Weighted clusters for the spin-1/2 ring-exchange model on a bond-depleted simple cubic lattice, J = (1, 0.3, 0.8), K = 0.5

Spins 1/2 sit on an infinite simple cubic lattice with 2/9 of its bonds removed. Its 3D cell has three sites (A1, A2, B), and A1(1,0,0) is A1 shifted by (1,0,0) cells. Each cell's seven bonds form three symmetry classes:
class 1, J₁ = 1: A1–A1(1,0,0), A1–A1(0,1,0), A2–A2(1,0,0), A2–A2(0,1,0) (making sheets)
class 2, J₂ = 0.3: A1–A2(0,0,1) (making dimers)
class 3, J₃ = 0.8: A1–B, A2–B (making three-site paths)
H = Σ J Sᵢ·Sⱼ + K Σ R counts each bond once, with K = 0.5 and ħ = 1. Each cell has a term R on the rings A1–A1(0,1,0)–A1(1,1,0)–A1(1,0,0) and A2–A2(0,1,0)–A2(1,1,0)–A2(1,0,0). It is the cyclic permutation of the four spins plus its inverse. Bound the ground-state energy per site, e.

Bounds are rounded outwards (lower ones down, upper ones up). Unless stated otherwise, gaps and percentages come from the printed numbers.

Let c₁, c₂, c₃ be the means of ⟨S·S⟩ over each class and r that of ⟨R⟩ over the rings. Then e = (4/3)c₁ + 0.1 c₂ + (8/15)c₃ + (1/3)r. One bond has S·S = −3/4, 1/4 at total spin 0, 1, with levels −0.75, 0.25 in class 1; −0.225, 0.075 in class 2; −0.6, 0.2 in class 3. R lies between −2 and 2. Term by term, e ≥ −(4/3) × 0.75 − (1/3) × 0.225 − (2/3) × 0.6 − (2/3) × 1 > −2.1417.

Any state bounds e from above. These repeat a unit along the given cell vectors, perhaps with commuting or disjoint gates on top, so that interval arithmetic can evaluate them on the infinite lattice.
optimized unit | repeated by | e ≤
six unentangled spins | (1,1,0) (1,0,−1) (1,−1,0) | −0.4916
one 12-site cluster | (2,0,0) (1,0,−1) (0,2,0) | −0.5829
one 12-site cluster joined by two 4-site gates | (2,0,0) (1,0,−1) (0,2,0) | −0.6290

For Anderson's cluster bound, spread one cell's total couplings, 4 for c₁, 0.3 for c₂, 1.6 for c₃ and 1 for r, over the matching terms in a cluster, to make an operator W. Averaged over its symmetry copies, ⟨W⟩ = 3e in the ground state, so e ≥ λ/3 for its lowest eigenvalue λ. The weights can be tuned, and other terms added with weights that cancel over equivalent places, since neither changes that average. These are five of 38 clusters tried with tuned weights, each the best trade-off of bound and simplicity in its size range, except IV, picked as a weaker contrast:
I, a class-1 bond with eight of its ten neighbours: A1, A1(1,0,0), A2(0,0,1), A2(1,0,1), B, B(1,0,0), A1(0,1,0), A1(0,−1,0), A1(1,1,0), A1(1,−1,0)
II, A1 with its six neighbours and five further sites: A1, A2(0,0,1), B, A2, A1(1,0,0), A1(−1,0,0), A1(0,1,0), A1(0,−1,0), A1(1,1,0), A1(1,−1,0), A1(−1,1,0), A1(−1,−1,0)
III, A1 with its six neighbours and six further sites: A1, A2(0,0,1), B, A2, B(0,0,1), A1(1,0,0), A1(−1,0,0), A1(0,1,0), A1(0,−1,0), A1(1,1,0), A1(1,−1,0), A1(−1,1,0), A1(−1,−1,0)
IV, a class-3 bond with five of its six neighbours and six further sites: A1, B, A2, A1(0,0,−1), B(0,0,−1), A1(1,0,0), A1(−1,0,0), A1(0,1,0), A1(0,−1,0), A1(1,1,0), A1(1,−1,0), A1(−1,1,0), A1(−1,−1,0)
V, A1 with its six neighbours and seven further sites: A1, A2(0,0,1), B, A2, B(0,0,1), A1(0,0,−1), A1(1,0,0), A1(−1,0,0), A1(0,1,0), A1(0,−1,0), A1(1,1,0), A1(1,−1,0), A1(−1,1,0), A1(−1,−1,0)

The table has certified lower bounds on e, with the number of free weights in brackets. The gap is from a row's best bound to the best trial state's energy, relative to 0.7123, that state's depth below the infinite-temperature energy 1/12.
cluster | sites | bonds by class | equal weights | tuned weights | added pair terms | added four-site terms | gap | seconds
I | 10 | 8+2+2 | −1.1487 | −0.9649 (3) | −0.9545 (5) | −0.9425 (23) | 44% | 0.7
II | 12 | 12+1+2 | −1.0136 | −0.8087 (2) | −0.8064 (4) | −0.8005 (12) | 24% | 1
III | 13 | 12+1+3 | −1.0271 | −0.8081 (3) | −0.8034 (6) | −0.7970 (14) | 24% | 3
IV | 13 | 12+1+3 | −1.0283 | −0.8543 (3) | −0.8532 (6) | −0.8462 (14) | 30% | 2
V | 14 | 12+2+3 | −1.0418 | −0.8081 (4) | −0.8028 (9) | not run | 24% | 3
On III, tuned weights close 55% of the gap from −1.0271, added pair terms 1.2% and added four-site terms 1.6%. The 12 sites of II beat the 13 of IV by 0.0457.

Number the sites of II from 1 to 12. Each row's terms share its weight evenly.
for | terms | equal weight | mean in a ground state of that W | tuned weight
c₁ | 1–5, 1–6, 1–7, 1–8 | 4/3 | 0.026 | 3.42
c₁ | 5–9, 5–10, 6–11, 6–12, 7–9, 7–11, 8–10, 8–12 | 8/3 | −0.404 | 0.58
c₂ | 1–2 | 0.3 | −0.475 | 0.3
c₃ | 1–3 | 0.8 | −0.274 | 1.57
c₃ | 3–4 | 0.8 | −0.652 | 0.03
r | 1–7–9–5, 6–11–7–1, 8–1–5–10, 12–6–1–8 | 1 | −1.114 | 1
Equal weights let c₁ be −0.404 on 5–9 but 0.026 on the equivalent 1–5. Tuning gives these two terms the weights 0.073 and 0.86, and both means become −0.178 in a mixture of the tuned W's lowest states. For total Sᶻ = 0, 1, 2, 3, 4, W's lowest levels are −2.4261, −2.4253, −2.4041, −2.3552, −2.2123, and no other sector goes below the least of them. With these rounded weights, interval Cholesky factorization proves W ≥ −2.4262, so e ≥ −0.8088. The table's −0.8087 comes from a separate certificate, with the weights tuned to seven decimals.

That optimum still tells apart operators that the lattice makes equivalent. Added terms equalize the sets (a) and (b) in turn.
set | added terms | mean just before its turn | weight
(a) | S·S on 1–9, 1–10, 1–11, 1–12 | 0.086 | 0.164
(a) | S·S on 5–7, 5–8, 6–7, 6–8 | 0.001 | −0.164
(b) | S·S on 5–6, 7–8 | −0.035 | 0.039
(b) | S·S on 9–10, 9–11, 10–12, 11–12 | −0.063 | −0.039
The six earlier weights are now 3.535, 0.465, 0.3, 1.571, 0.029, 1. With this rounding, W ≥ −2.4192, so e ≥ −0.8064, a gain of 0.0024. With unrounded weights, the two steps bring 89% and 11% of the gain.

The best lower bound is the table's entry for III with added four-site terms, whose certificate isn't printed. So −0.7970 ≤ e ≤ −0.6290, which is 0.1374 to 0.3054 below the unentangled state's −0.4916. Diagonalizing 18 sites with periods (2,2,0) (2,−1,0) (1,0,1) gives an uncertified −0.7226.
uncertified mean | optimum of cluster III | best trial state | difference × coefficient in e
c₁ | −0.2055 | −0.2546 | −0.0655
c₂ | −0.1008 | −0.1672 | −0.0066
c₃ | −0.3604 | −0.3710 | −0.0057
r | −0.9618 | −0.2252 | 0.2455
The last column adds up to 0.1677, which differs from cluster III's gap of 0.1680 owing to rounding.

Retuning cluster III, without added terms, at other values of K gives these bounds, beside its uncertified means:
K | e ≥ | c₁ | c₂ | c₃ | r
−0.1 | −0.6936 | −0.33 | −0.20 | −0.39 | 0.31
0.1 | −0.6739 | −0.32 | −0.21 | −0.42 | −0.04
0.3 | −0.7093 | −0.28 | −0.19 | −0.41 | −0.49
0.7 | −0.9667 | −0.15 | −0.12 | −0.31 | −1.27
0.9 | −1.1399 | −0.15 | −0.10 | −0.26 | −1.32
1.3 | −1.5014 | −0.15 | −0.08 | −0.19 | −1.38
Used as a trial state at another K, the original ground state has energy e + ((2/3)r)(K − 0.5), which can't be below that row's bound. Since e ≤ −0.6290, K = 1.3 gives r ≥ (−1.5014 + 0.6290)/(8/15) ≥ −1.636 and K = −0.1 gives r ≤ (−0.6936 + 0.6290)/(−0.4) ≤ 0.162.